Low levels of the attractive Hellmann potential, bounded by tangent power laws

In the continuum in three dimensions, H = −½∇² + V(r) in atomic units, with V(r) = −(1 + 10e^(−2r))/r. A level (n,ℓ) has n radial nodes and angular momentum ℓ. Bound (0,0), (0,1), (1,0), (0,2), (1,1), (0,3), (2,0), (1,2) and (2,1), with errors relative to each level's binding energy.

Bounds are rounded outwards (lower ones down, upper ones up). Errors and gaps come from the printed numbers.

Here V′ = 1/r² + 10(1 + 2r)e^(−2r)/r² is positive, and V″ = −2/r³ − 20(1 + 2r + 2r²)e^(−2r)/r³. If V is a convex function of h(r), each tangent c + a h lies below V and bounds every level from below, by min–max. Concavity gives upper bounds. Any contact radius t is valid. The tables round the best t, and give the tangent's a and c, the level in the potential a h, and the bound that results. Errors are measured from the middle of the node count's intervals, in the last table.

For h = −1/r, rV″ + 2V′ = −40e^(−2r) is negative, so V is concave in h. Then a = 1 + (10 + 20t)e^(−2t) and c = 20e^(−2t). The Coulomb levels give E ≤ c − 0.5a²/N², with N = n + ℓ + 1. This is best where t³V′ = t + 10t(1 + 2t)e^(−2t) equals N².
level | N | t | a | c | level of a h | upper | error
(0,0) | 1 | 0.092 | 10.85012 | 16.639 | −58.863 | −42.22 | 1.7%
(0,1) | 2 | 0.46 | 8.6516 | 7.970 | −9.356 | −1.38 | 40%
(1,0) | 2 | 0.46 | 8.6516 | 7.970 | −9.356 | −1.38 | 56%
(0,2) | 3 | 9 | 1.0000 | 3×10⁻⁷ | −0.055556 | −0.05555 | 0.66%
(1,1) | 3 | 9 | 1.000 | 3×10⁻⁷ | −0.0556 | −0.055 | 56%
(0,3) | 4 | 16 | 1.000000 | 3×10⁻¹³ | −0.03125000 | −0.0312499 | 0.0056%
(2,0) | 3 | 9 | 1.000 | 3×10⁻⁷ | −0.0556 | −0.055 | 75%
(1,2) | 4 | 16 | 1.0000 | 3×10⁻¹³ | −0.031250 | −0.03124 | 0.71%
(2,1) | 4 | 16 | 1.000 | 3×10⁻¹³ | −0.03125 | −0.0312 | 44%

From below, V ≥ −11/r gives E ≥ −60.5/N²: −60.5 for (0,0), −15.2 for (0,1), −15.2 for (1,0), −6.73 for (0,2), −6.73 for (1,1), −3.79 for (0,3), −6.73 for (2,0), −3.79 for (1,2) and −3.79 for (2,1).

A validated node count gives the true levels. They are shown with the gap between the best bounds above, the uncertified mean radius, and the local power 1 + rV″/V′ there:
level | E between | envelope gap | ⟨r⟩ | power
(0,0) | −42.957 and −42.956 | 43% | 0.140 | −1.06
(0,1) | −2.298 and −2.297 | 602% | 0.623 | −1.60
(1,0) | −3.151 and −3.150 | 439% | 0.691 | −1.69
(0,2) | −0.055921 and −0.055920 | 11900% | 10.4 | −1.00
(1,1) | −0.1257 and −0.1256 | 5310% | 5.01 | −1.04
(0,3) | −0.03125166 and −0.03125165 | 12000% | 18.0 | −1.00
(2,0) | −0.2234 and −0.2233 | 2990% | 3.46 | −1.44
(1,2) | −0.031463 and −0.031462 | 11900% | 20.8 | −1.00
(2,1) | −0.05548 and −0.05547 | 6780% | 12.6 | −1.00

Of the eight steps between these levels in order of energy, the envelopes prove (0,0) < (1,0). Concavity in −1/r itself (Baumgartner–Grosse–Martin) puts (1,0) below (0,1), (1,1) below (0,2), (2,0) below (1,1), (1,2) below (0,3) and (2,1) below (1,2), in fact by 0.85, 0.070, 0.098, 0.00021 and 0.024.